A sum of squares for eight Majorana fermions with eight couplings

The γᵢ are Hermitian, with γᵢγⱼ + γⱼγᵢ = 2δᵢⱼ, and act on 16 states, of both fermion parities. A string is a Hermitian product such as iγ₁γ₂, and squares to 1. Enclose the lowest eigenvalue E₀ of
  (a) H = −iγ₁γ₇ + iγ₂γ₄ − γ₁γ₂γ₃γ₄ + γ₁γ₂γ₃γ₈ + γ₁γ₄γ₆γ₈ − γ₂γ₃γ₅γ₇ − γ₂γ₄γ₅γ₇ + γ₂γ₄γ₆γ₈
  (b) H = 2iγ₁γ₇ − 4iγ₂γ₄ − 4γ₁γ₂γ₃γ₄ + 3γ₁γ₂γ₃γ₈ − 4γ₁γ₄γ₆γ₈ − 4γ₂γ₃γ₅γ₇ − 3γ₂γ₄γ₅γ₇ + γ₂γ₄γ₆γ₈

Bounds are rounded outwards (lower ones down, upper ones up). Unless stated otherwise, percentages come from the rounded numbers as printed.

(a) Giving each term its own lowest eigenvalue, E₀ ≥ −8. The aim is to write the energy as a constant plus squares A†A, whose means cannot be negative. Take
  A₁ = 5 + 2iγ₂γ₄ + 2γ₁γ₄γ₆γ₈ − 2γ₂γ₃γ₅γ₇ + 2γ₂γ₄γ₆γ₈ − γ₁γ₃γ₅γ₇
    A₁² = 42 + 20iγ₂γ₄ + 20γ₁γ₄γ₆γ₈ − 20γ₂γ₃γ₅γ₇ + 20γ₂γ₄γ₆γ₈ − 10γ₁γ₃γ₅γ₇ − 8iγ₆γ₈ + 4iγ₁γ₂γ₃γ₄γ₅γ₇ + 4γ₁γ₂γ₃γ₄γ₅γ₆γ₇γ₈
  A₂ = 1 − 2γ₁γ₂γ₃γ₄ − γ₄γ₈ − iγ₂γ₃γ₄γ₇ + γ₁γ₃γ₅γ₇
    A₂†A₂ = 8 − 4γ₁γ₂γ₃γ₄ + 2γ₁γ₃γ₅γ₇ + 4γ₁γ₂γ₃γ₈ − 4iγ₁γ₇ − 4γ₂γ₄γ₅γ₇
  A₃ = iγ₁γ₂ − γ₃γ₄γ₅γ₇ − γ₁γ₂γ₆γ₈ + iγ₃γ₄γ₅γ₆γ₇γ₈
    A₃² = 4 − 4iγ₁γ₂γ₃γ₄γ₅γ₇ + 4iγ₆γ₈ − 4γ₁γ₂γ₃γ₄γ₅γ₆γ₇γ₈
Let W = A₁² + 5A₂†A₂ + A₃², and compare it with the energy term by term:
operator | coefficient in W | in 20H
iγ₁γ₇ | 5·(−4) = −20 | −20
iγ₂γ₄ | 20 | 20
γ₁γ₂γ₃γ₄ | 5·(−4) = −20 | −20
γ₁γ₂γ₃γ₈ | 5·4 = 20 | 20
γ₁γ₄γ₆γ₈ | 20 | 20
γ₂γ₃γ₅γ₇ | −20 | −20
γ₂γ₄γ₅γ₇ | 5·(−4) = −20 | −20
γ₂γ₄γ₆γ₈ | 20 | 20
γ₁γ₃γ₅γ₇ | −10 + 5·2 = 0 | 0
iγ₆γ₈ | −8 + 4 = −4 | 0
iγ₁γ₂γ₃γ₄γ₅γ₇ | 4 − 4 = 0 | 0
γ₁γ₂γ₃γ₄γ₅γ₆γ₇γ₈ | 4 − 4 = 0 | 0
1 | 42 + 5·8 + 4 = 86 | 0
So 20H = W − 86 + 4iγ₆γ₈. As ⟨W⟩ ≥ 0 and no string's mean exceeds 1 in size, E₀ ≥ (−86 − 4)/20 = −9/2 = −4.5.

For an upper bound, start from the state with iγ₁γ₃ = iγ₂γ₄ = iγ₆γ₈ = −1, iγ₅γ₇ = 1. With c = cos θ and s = sin θ, U = exp(iθG/2) has U†PU = cP + i·sPG if P anticommutes with G. Apply U in turn for
  G = γ₁γ₂γ₄γ₅, c₁ = 15/17, s₁ = −8/17
  G = γ₁γ₃γ₄γ₈, c₂ = 24/25, s₂ = −7/25
Only products of the fixed strings have nonzero means in the starting state, so ⟨iγ₁γ₇⟩ = −s₁c₂ = 192/425, ⟨iγ₂γ₄⟩ = −c₂ = −24/25, ⟨γ₁γ₂γ₃γ₄⟩ = ⟨γ₂γ₄γ₅γ₇⟩ = c₁c₂ = 72/85, ⟨γ₁γ₂γ₃γ₈⟩ = s₂ = −7/25, ⟨γ₁γ₄γ₆γ₈⟩ = ⟨γ₂γ₃γ₅γ₇⟩ = 0, ⟨γ₂γ₄γ₆γ₈⟩ = −1. This gives ⟨H⟩ = −192/425 − 24/25 − 72/85 − 7/25 − 72/85 − 1 = −1864/425 ≤ −4.3858.

Hence −4.5 ≤ E₀ ≤ −4.3858, a gap of 2.6% of the trial energy's depth below the spectrum's mean (at 0). Numerically (uncertified) E₀ ≈ −4.3871, so the lower bound has 99% of the slack. Of the unrounded lower bound's slack in the ground state, in shares rounded to add up, the squares in turn hold 16%, 60%, 16%, and the leftover terms 8%.

(b) Term by term, E₀ ≥ −25. Take
  A₁ = 6 − 8iγ₂γ₄ + 6iγ₁γ₂γ₆γ₈ − γ₁γ₃γ₄γ₆
    A₁†A₁ = 137 − 96iγ₂γ₄ − 12γ₁γ₃γ₄γ₆ − 96γ₁γ₄γ₆γ₈
  A₂ = 6 + 2iγ₁γ₇ − 8γ₂γ₃γ₅γ₇ + 4γ₃γ₄ + 2iγ₁γ₂γ₄γ₅ − γ₁γ₃γ₄γ₆
    A₂†A₂ = 125 + 24iγ₁γ₇ − 96γ₂γ₃γ₅γ₇ − 12γ₁γ₃γ₄γ₆ − 72γ₂γ₄γ₅γ₇
  A₃ = 3γ₁γ₂γ₃γ₄ + 4γ₁γ₂γ₃γ₈ + 4γ₄γ₈ + iγ₂γ₃γ₇γ₈ + γ₁γ₃γ₆γ₈
    A₃†A₃ = 43 + 24γ₁γ₂γ₃γ₈ + 6γ₂γ₄γ₆γ₈ − 32γ₁γ₂γ₃γ₄ + 8iγ₁γ₇ + 8γ₁γ₃γ₄γ₆
Let W = A₁†A₁ + A₂†A₂ + 3A₃†A₃:
operator | in W | in 24H
iγ₁γ₇ | 24 + 3·8 = 48 | 48
iγ₂γ₄ | −96 | −96
γ₁γ₂γ₃γ₄ | 3·(−32) = −96 | −96
γ₁γ₂γ₃γ₈ | 3·24 = 72 | 72
γ₁γ₄γ₆γ₈ | −96 | −96
γ₂γ₃γ₅γ₇ | −96 | −96
γ₂γ₄γ₅γ₇ | −72 | −72
γ₂γ₄γ₆γ₈ | 3·6 = 18 | 24
γ₁γ₃γ₄γ₆ | −12 − 12 + 3·8 = 0 | 0
1 | 137 + 125 + 3·43 = 391 | 0
So 24H = W − 391 + 6γ₂γ₄γ₆γ₈. Thus E₀ ≥ (−391 − 6)/24 = −397/24 ≥ −16.5417.

For an upper bound, start from the state with iγ₁γ₃ = iγ₂γ₄ = iγ₆γ₈ = 1, iγ₅γ₇ = −1. Apply U in turn for
  G = iγ₁γ₂, c₁ = 21/29, s₁ = 20/29
  G = iγ₄γ₈, c₂ = 24/25, s₂ = −7/25
  G = γ₁γ₂γ₄γ₅, c₃ = 40/41, s₃ = 9/41
Then ⟨iγ₁γ₇⟩ = −c₁c₂s₃ = −4536/29725, ⟨iγ₂γ₄⟩ = c₁c₂ = 504/725, ⟨γ₁γ₂γ₃γ₄⟩ = c₂c₃ = 192/205, ⟨γ₁γ₂γ₃γ₈⟩ = s₂ = −7/25, ⟨γ₁γ₄γ₆γ₈⟩ = ⟨γ₂γ₃γ₅γ₇⟩ = s₁ = 20/29, ⟨γ₂γ₄γ₅γ₇⟩ = c₁c₂c₃ = 4032/5945, ⟨γ₂γ₄γ₆γ₈⟩ = −c₁ = −21/29. This gives ⟨H⟩ = 2·(−4536/29725) − 4·(504/725) − 4·(192/205) + 3·(−7/25) − 4·(20/29) − 4·(20/29) − 3·(4032/5945) − 21/29 ≤ −15.9482.

Hence −16.5417 ≤ E₀ ≤ −15.9482, a gap of 3.7% of the trial energy's depth below the spectrum's mean (at 0). Numerically E₀ ≈ −16.1585, so the lower bound has 65% of the slack. The squares hold 14%, 28%, 35%, and the leftover terms 23%.